Relaxation rate of a kinetically constrained spin chain

In equilibrium the sites of an infinite chain independently hold 0 or 1, with probabilities 2/3 and 1/3. Site i is redrawn at rate 1 in the surroundings 0·00, 0·01, 0·10, 0·11, 1·10, 1·11 and at rate 2 in the surroundings 1·00 (the dot is site i), and is frozen otherwise. Bound the generator's gap Δ.

All bounds are rounded outwards (lower ones down, upper ones up). The percentage width comes from the printed bounds, as does the percentage after “at least”, which is rounded down.

Minus the generator is H = Σhᵢ, where hᵢ = g(1 − average over site i), and the rate g depends on the context, which is written with a dot for that site. A site with 11 on its right is always mobile, so that string can spread to free any site, and only constants are invariant.

On 2 free sites (in parentheses) between fixed ones, the slowest blocks of H are
0(00,01,10,11)00: [[2,−1,−1,0], [−2,3,0,−1], [−2,0,4,−2], [0,−2,−4,6]]/3, characteristic polynomial x(x − 1)(3x² − 12x + 10), eigenvalues 0, 1, (6 − √6)/3, (6 + √6)/3
0(00,01,10,11)01: [[2,−1,−1,0], [−2,3,0,−1], [−2,0,2,0], [0,−2,0,2]]/3, characteristic polynomial x(x − 1)(3x² − 6x + 2), eigenvalues 0, (3 − √3)/3, 1, (3 + √3)/3
0(00,01,10,11)10 (and 1 more with this spectrum): [[2,−1,−1,0], [−2,3,0,−1], [−2,0,3,−1], [0,−2,−2,4]]/3, eigenvalues 0, 1 (×2), 2
1(00,01,10,11)01: [[3,−1,−2,0], [−2,3,0,−1], [−4,0,4,0], [0,−2,0,2]]/3, characteristic polynomial x(3x − 4)(3x² − 8x + 3), eigenvalues 0, (4 − √7)/3, 4/3, (4 + √7)/3
1(00,01,10,11)10 (and 1 more with this spectrum): [[1,−1,0,0], [−2,3,0,−1], [0,0,1,−1], [0,−2,−2,4]]/3, characteristic polynomial x(x − 1)(3x² − 6x + 1), eigenvalues 0, (3 − √6)/3, 1, (3 + √6)/3

On 3 free sites, the slowest blocks of H are
0(000,001,010,011,100,101,110,111)01: [[3,−1,−1,0,−1,0,0,0], [−2,4,0,−1,0,−1,0,0], [−2,0,3,0,0,0,−1,0], [0,−2,0,3,0,0,0,−1], [−2,0,0,0,5,−1,−2,0], [0,−2,0,0,−2,5,0,−1], [0,0,−2,0,−4,0,6,0], [0,0,0,−2,0,−2,0,4]]/3, characteristic polynomial x(x − 1)(81x⁶ − 810x⁵ + 3204x⁴ − 6384x³ + 6699x² − 3450x + 656), eigenvalues 0, 0.435, 1, 1.12, 1.45, …
1(000,001,010,011,100,101,110,111)01: [[4,−1,−1,0,−2,0,0,0], [−2,3,0,−1,0,0,0,0], [−2,0,3,0,0,0,−1,0], [0,−2,0,3,0,0,0,−1], [−4,0,0,0,7,−1,−2,0], [0,0,0,0,−2,3,0,−1], [0,0,−2,0,−4,0,6,0], [0,0,0,−2,0,−2,0,4]]/3, eigenvalues 0, 0.435, 0.657, 1.11, 1.55, …

A short certificate, checked exactly, is M = 0.46{h₁,h₂} + 0.54{h₂,h₃} + {h₁,h₃} + ΣᵢΣ_P aᵢ(P) g(P) Pᵢ ≥ 0, where h = Σg(P) P, with one projector P for each context:
context | g | a₁, a₂, a₃ | g − Σa
0·00 | 1 | 0.19, 0.09, 0.24 | 0.48
0·01 | 1 | −0.38, 0.33, 0.57 | 0.48
0·10 | 1 | 0.04, 0.22, 0.26 | 0.48
0·11 | 1 | 0.12, 0.14, 0.26 | 0.48
1·00 | 2 | 1.43, 0.3, −0.21 | 0.48
1·10 | 1 | 0.25, 0.35, −0.08 | 0.48
1·11 | 1 | 0.31, 0.3, −0.09 | 0.48
The anticommutators have total weight 1 at each distance up to 2, as in H², and farther terms commute and have products ≥ 0. So the translates of M add up to at most H² − 0.48H, and Δ ≥ 0.48.

Upper bounds. A test function Σₓe^(ikx)uₓ gives Δ ≤ f/S, its Dirichlet form over its variance, per site. Below, [w] is 1 where the string w occurs and 0 elsewhere. For u = [0] at k = 0, f sums probability × rate × |change|² over one direction of each move that contributes: (1→0)1 1/9 × 2/3 × 1; 0(1→0)0 4/27 × 2/3 × 1; 1(1→0)00 4/81 × 4/3 × 1. S is the Fourier sum of the covariances at all distances, and both come from unrounded values. The best few distinct bounds from each length of string, with k the best multiple of π/2 or π/3 for each u:
u | mean | covariance at distance 0, 1, … | k | S | f | Δ ≤
[0] | 2/3 | 2/9 | 0 | 2/9 | 58/243 | 29/27
[00] | 4/9 | 20/81, 8/81 | 0 | 4/9 | 124/243 | 31/27
[01] | 2/9 | 14/81, −4/81 | π | 22/81 | 26/81 | 13/11
[010] | 4/27 | 92/729, −16/729, 8/729 | π | 140/729 | 56/243 | 6/5
[101] | 2/27 | 50/729, −4/729, 8/729 | π | 74/729 | 94/729 | 47/37
[0000] | 16/81 | 1040/6561, 608/6561, 320/6561, 128/6561 | 0 | 3152/6561 | 4624/6561 | 289/197
[00000] | 32/243 | 0.114, 0.0704, 0.0412, 0.0217, … | 0 | 0.398 | 0.655 | 1.65
[000000] | 64/729 | 0.0801, 0.0508, 0.0313, 0.0183, … | 0 | 0.308 | 0.567 | 1.85
Optimizing u on 2, 3, 7, 9 sites (2, 4, 64, 256 parameters, 0.3 s) gives Δ ≤ 1.06, 1.012, 0.929623, 0.929622 at k = π, π, 0, 0.

Lower bounds. Let εₘ be the least nonzero level of m consecutive terms with the worst fixed boundary. Terms more than 2 apart commute, so their products are ≥ 0, and ‖h‖ ≤ 2. Squaring the block and adding its translates, as Knabe did, then gives Δ ≥ (mεₘ − 2² × 2)/(m − 2), which no length below makes positive. More flexibly, a semidefinite program makes Σᵢⱼhᵢhⱼ/(m − |i − j|) − γΣhᵢ/m + Y⊗1 − 1⊗Y ≥ 0 on the block, where Y acts on the excited states of m − 1 terms, within each class of strings that they connect. Over all translates Y cancels and only distant products are missing, so H² ≥ γH and Δ ≥ γ.
m | largest matrix | εₘ ≥ | that boundary | unknowns in Y | γ | seconds
3 | 8 | 0.4351 | 0…01 | 48 | 0.659 | 0.03
4 | 16 | 0.4351 | 0…01 | 224 | 0.9253 | 0.04
5 | 32 | 0.4351 | 0…01 | 960 | 0.92937 | 0.3
6 | 64 | 0.4351 | 0…01 | 3968 | 0.929614 | 9
7 | 128 | 0.4351 | 0…01 | – | not run | 0.04
8 | 256 | 0.4351 | 0…01 | – | not run | 0.2

What mattered at m = 5. Each version of that inequality is limited by a worst block state (uncertified), whose products at distance 0, 1, … add up to about the best γ, in units of its energy. With Y = 0 it has ≈0, ≈0, <1, 48, 52% of its energy on successive terms, whereas Y forces equal shares.
version | % of its energy in the leading contexts | products by distance | γ
Y = 0 | 0·01: 52, 0·10: 23, 1·10: 12, 0·00: 9, the rest: 4 | 1.037, −0.751, 0.0001, 0.0001, ≈0 | 0.285
no products beyond distance 2 | 0·00: 31, 0·01: 18, 0·10: 14, 1·00: 14, the rest: 23 | 1.136, −0.208, −0.181 | 0.746
full | 0·10: 24, 0·01: 21, 0·00: 20, 1·00: 13, the rest: 22 | 1.128, −0.160, −0.139, 0.098, 0.002 | 0.92937

So 0.929614 ≤ Δ ≤ 0.929622, a width of under 0.001% of the upper bound. The level ε₈ ≤ 0.4352, with ≈0, ≈0, ≈0, ≈0, ≈0, 1, 47, 52% of its energy on successive terms (averaged over its degenerate states), lies at least 53% below Δ: the ends put it inside the bulk gap.